Quantum Max Cut on a tube of 3 stacked triangles

On 9 qubits, hᵢⱼ = (1 − SWAPᵢⱼ)/2 projects on a singlet. Bound the top eigenvalue λ of Σ hᵢⱼ over the 15 edges 1–2, 1–3, 1–4, 2–3, 2–5, 3–6, 4–5, 4–6, 4–7, 5–6, 5–8, 6–9, 7–8, 7–9, 8–9.

Bounds are rounded outwards (lower ones down, upper ones up). Percentages come from the printed bounds, and the share of λ that the matching achieves is rounded down.

Any state's score bounds λ from below. A maximum cut, {1,3,5,7,9} | {2,4,6,8}, misses 1–3, 4–6, 7–9, and scores 12/2 as a product state. Singlets on the matching 1–3, 4–7, 5–8, 6–9 leave 1/4 on the other edges, and score 4 + 11/4 = 6.75.

From above, a star of d edges has Σh ≤ (d+1)/2, so the positive parts of 2⟨h⟩ − 1 form a fractional matching. Its dual, yᵢ + yⱼ ≥ 1 with y = 1/2 on every vertex, gives λ ≤ (15 + 4.5)/2 = 9.75.

Squares of Hermitian operators are nonnegative, and expand by h² = h and {hᵢⱼ, hᵢₖ} = (hᵢⱼ + hᵢₖ − hⱼₖ)/2. Images are under the 12 symmetries generated by (2 3)(5 6)(8 9), (1 2)(4 5)(7 8) and (1 7)(2 8)(3 9).
  (9 − 5(h₁₄ + h₄₇) − 2(h₄₅ + h₄₆))² = 81 − 42.5(h₁₄ + h₄₇) − 20(h₄₅ + h₄₆) − 5(h₁₅ + h₁₆ + h₅₇ + h₆₇) − 12.5h₁₇ − 2h₅₆, weight 7, 3 images
  (3 − 2(h₁₂ + h₁₃ + h₂₃))² = 9 − 6(h₁₂ + h₁₃ + h₂₃), weight 50, 2 images
  (3 − 2(h₄₅ + h₄₆ + h₅₆))² = 9 − 6(h₄₅ + h₄₆ + h₅₆), weight 1
The weighted sum is ≥ 0, with constant 3×7×81 + 2×50×9 + 9 = 2610. Dropping non-edges, each coefficient of −h should reach 300:
  1–2, 1–3, 2–3, 7–8, 7–9, 8–9: 50×6 = 300
  1–4, 2–5, 3–6, 4–7, 5–8, 6–9: 7×42.5 = 297.5, short by 2.5 each
  4–5, 4–6, 5–6: 2×7×20 + 7×2 + 6 = 300
Since h ≤ 1, λ ≤ (2610 + 15)/300 = 8.75.

Diagonalization certifies 8.14365 ≤ λ ≤ 8.14366. Measured from the lower end, the stars are 20% off and these squares 7.4%. At level k of a hierarchy, a semidefinite program finds the best sum of squares of degree-k polynomials in Paulis or swaps:
  Pauli level 1 (6 moments): λ ≤ 11.6251, 43% off
  swap level 1 (48 moments): λ ≤ 8.4251, 3.5% off
  Pauli level 2 (48 moments): λ ≤ 8.3478, 2.5% off
  swap level 1 plus products of two edges (153 moments, 0.2 s): λ ≤ 8.14388, 0.0028% off

Uncertified ⟨h⟩ at swap level 1 (in brackets, one of several top eigenstates, symmetrized), for one edge of each symmetry class: 0.49 (0.46) on 1–2, 0.70 (0.68) on 1–4, 0.42 (0.43) on 4–5. The relaxation puts 12.176 on the 36 pairs within {1…9}, where a total spin ≥ 1/2 allows (9 − 1)(9 + 3)/8 = 12. That constraint alone gives 8.3856, closing 14% of the gap.

Total spin 9/2 scores 0. For each lower total spin S, the top eigenvalue, and its bound from swap level 1 with ⟨hS²⟩ = S(S+1)⟨h⟩ imposed:
  S = 7/2, irrep [8,1], dimension 9 − 1 = 8: 3; bound 3.063
  S = 5/2, irrep [7,2], dimension 36 − 9 = 27: x/2 ≈ 5.302, where x³ − 23x² + 167x − 377 = 0; bound 5.658
  S = 3/2, irrep [6,3], dimension 84 − 36 = 48: 7.229; bound 7.435
  S = 1/2, irrep [5,4], dimension 126 − 84 = 42: 8.144; bound 8.386
Only S = 1/2 has a bound reaching λ.

By the printed squares alone, the matching achieves 6.75/8.75 ≥ 77.1% of λ.